Ground-state bootstrap of a soft mode with two components

On the whole of ℝ², with ħ = 1, H = ½(p_x² + p_y²) + V and
  V = −(x² + y²) + (x² + y²)² − 0.5x²y² + 0.25(x² + y²)³ − 3x² − 3xy.
Bound the ground energy E₀ on both sides.

Bounds, including derived ones, are rounded outwards (lower ones down, upper ones up). Widths, growth factors and percentages come from the printed numbers, and keep two significant digits.

Expanded, V = 0.25x⁶ + 0.75x⁴y² + 0.75x²y⁴ + 0.25y⁶ + x⁴ + 1.5x²y² + y⁴ − 4x² − 3xy − y². The ground state is invariant under (x, y) → (−x, −y). The partial derivatives of V are
  V_x = 1.5x⁵ + 3x³y² + 1.5xy⁴ + 4x³ + 3xy² − 8x − 3y
  V_y = 1.5x⁴y + 3x²y³ + 1.5y⁵ + 3x²y + 4y³ − 3x − 2y
Stationarity, ⟨[H, O]⟩ = 0, gives
  O = xp_x: ⟨p_x²⟩ = 1.5⟨x⁶⟩ + 3⟨x⁴y²⟩ + 1.5⟨x²y⁴⟩ + 4⟨x⁴⟩ + 3⟨x²y²⟩ − 8⟨x²⟩ − 3⟨xy⟩
  O = yp_y: ⟨p_y²⟩ = 1.5⟨x⁴y²⟩ + 3⟨x²y⁴⟩ + 1.5⟨y⁶⟩ + 3⟨x²y²⟩ + 4⟨y⁴⟩ − 3⟨xy⟩ − 2⟨y²⟩
  O = xp_y − yp_x: −⟨x³y⟩ + ⟨xy³⟩ − 3⟨x²⟩ + 6⟨xy⟩ + 3⟨y²⟩ = 0
So E₀ = ⟨ε⟩, with ε = x⁶ + 3x⁴y² + 3x²y⁴ + y⁶ + 3x⁴ + 4.5x²y² + 3y⁴ − 8x² − 6xy − 2y².

Every state has ⟨O†O⟩ ≥ 0, and the ground state also has ⟨O†[H, O]⟩ ≥ 0, as O cannot lower its energy. For O = ∂_x + W, with a polynomial W, these are ⟨P⟩ ≥ 0 and ⟨N⟩ ≥ 0, where
  P = xV_x + W² − W_x, N = ½V_xx − 2WV_x + 0.5|∇W|², and likewise in the other variables.

From below:
  O = ∂_x − 0.1x − 0.7y + 0.6x³ + 0.3x²y + 0.3xy² − 0.3y³: P₁ = 1.86x⁶ + 0.36x⁵y + 3.45x⁴y² − 0.18x³y³ + 1.41x²y⁴ − 0.18xy⁵ + 0.09y⁶ + 3.88x⁴ − 0.9x³y + 2.52x²y² − 0.36xy³ + 0.42y⁴ − 9.79x² − 3.46xy + 0.19y² + 0.1
  O = ∂_y − 0.6x + 1.1y − 0.2x³ + 0.9x²y + 0.2xy² + 0.6y³: P₂ = 0.04x⁶ − 0.36x⁵y + 2.23x⁴y² + 0.12x³y³ + 4.12x²y⁴ + 0.24xy⁵ + 1.86y⁶ + 0.24x⁴ − 1.52x³y + 4.74x²y² − 0.28xy³ + 5.32y⁴ − 0.54x² − 4.72xy − 2.59y² − 1.1
  ε − 0.5P₁ − 0.5P₂ = 0.05x⁶ + 0.16x⁴y² + 0.03x³y³ + 0.235x²y⁴ − 0.03xy⁵ + 0.025y⁶ + 0.94x⁴ + 1.21x³y + 0.87x²y² + 0.32xy³ + 0.13y⁴ − 2.835x² − 1.91xy − 0.8y² + 0.5
This equals −1.6 + Σ vᵀGv, where the positive pivots of G's Gaussian elimination show that it is a sum of squares:
  v = (y², xy, x², 1), G = [0.13, 0.1747, 0.275, −0.4; 0.1747, 0.598, 0.605, −0.955; 0.275, 0.605, 1.0862, −1.475; −0.4, −0.955, −1.475, 2.1], pivots ≈ 0.13, 0.36, 0.35, 0.025
  v = (y³, xy², x³, x), G = [0.025, −0.015, 0.015, −0.0147; −0.015, 0.235, 0.08, −0.139; 0.015, 0.08, 0.05, −0.0731; −0.0147, −0.139, −0.0731, 0.115], pivots ≈ 0.025, 0.23, 0.0060, 0.0035
Hence E₀ ≥ −1.6.

Give weight 1 to x and y and weight 3 to each momentum. Both conditions, for all O up to a total weight, and stationarity, for products of two such O, form a semidefinite program in the moments. Its least and greatest ⟨H⟩ bound E₀, and its duals are checked exactly. The width between the bounds is relative to the zero-point energy, E₀ − min V ≈ 3.44.

constraints | free moments | lower | upper | width | seconds
⟨V⟩ with position moments only | 15 | −3.9938 | none | — | 0.02
weight 3, without ⟨O†[H, O]⟩ ≥ 0 | 14 | −1.42 | none | — | 0.03
weight 3 (12 operators) | 19 | −1.42 | 0.51 | 0.56 | 0.07
weight 4 (21 operators) | 34 | −0.70 | −0.01 | 0.20 | 0.1
weight 5 (33 operators) | 52 | −0.573 | −0.34 | 0.068 | 0.4
weight 6 (51 operators) | 70 | −0.550787 | −0.464 | 0.025 | 1
weight 7 (75 operators) | 97 | −0.5507515 | −0.550721 | 8.9×10⁻⁶ | 3
weight 8 (105 operators) | 130 | −0.55074982 | −0.55074979 | 8.7×10⁻⁹ | 14

Trial states give E₀ ≤ −0.35 (Hartree product) and E₀ ≤ −0.55074979 (44 oscillator states a variable). The bootstrap's upper bound passes the first at weight 6.

With constraints left out at weight 7, each bound's distance from the opposite end of the best interval, [−0.55074982, −0.55074979], grows by the factor in brackets:

restriction | lower | upper
no product of two momenta | −0.550773 (×14) | −0.43 (×4200)
no O above weight 3 mixes variables | −0.575 (×14000) | −0.33 (×7700)
⟨O†[H, O]⟩ ≥ 0 only to weight 6, stationarity kept | −0.550761 (×6.6) | −0.524 (×930)
⟨O†O⟩ only to weight 6 | −0.550761 (×6.6) | −0.5495 (×43)
no O of weight 7 acts on y | −0.550771 (×12) | −0.494 (×2000)

The same constraints bound other means. The further columns are uncertified.

mean of | certified at weight 7 | a loose optimum at weight 3, without ⟨O†[H, O]⟩ ≥ 0 | Hartree product state
x² | [0.76443, 0.76446] | 1.05 | 0.82
y² | [0.29993, 0.29994] | 0.33 | 0.29
xy | [0.25321, 0.25323] | 0.38 | 0.27
x⁴ | [0.99254, 0.99258] | 1.18 | 1.08
p_x² | [1.19163, 1.19174] | 1.16 | 1.56

The covariance of x and y is in [0.25321, 0.25323], so they are correlated. O = x + 0.41y − 0.15x³ − 0.14x²y − 0.12xy² has zero mean, ⟨O[H, O]⟩ ≤ 0.2513 and ⟨O²⟩ ≥ 0.5986, so E₁ − E₀ ≤ 0.420 (diagonalization gives 0.372). A Gaussian with variances 0.13 and 0.16, centred at (−0.85, −0.35), gives E₀ ≤ −0.206, above the best upper bound by 10% of the zero-point energy.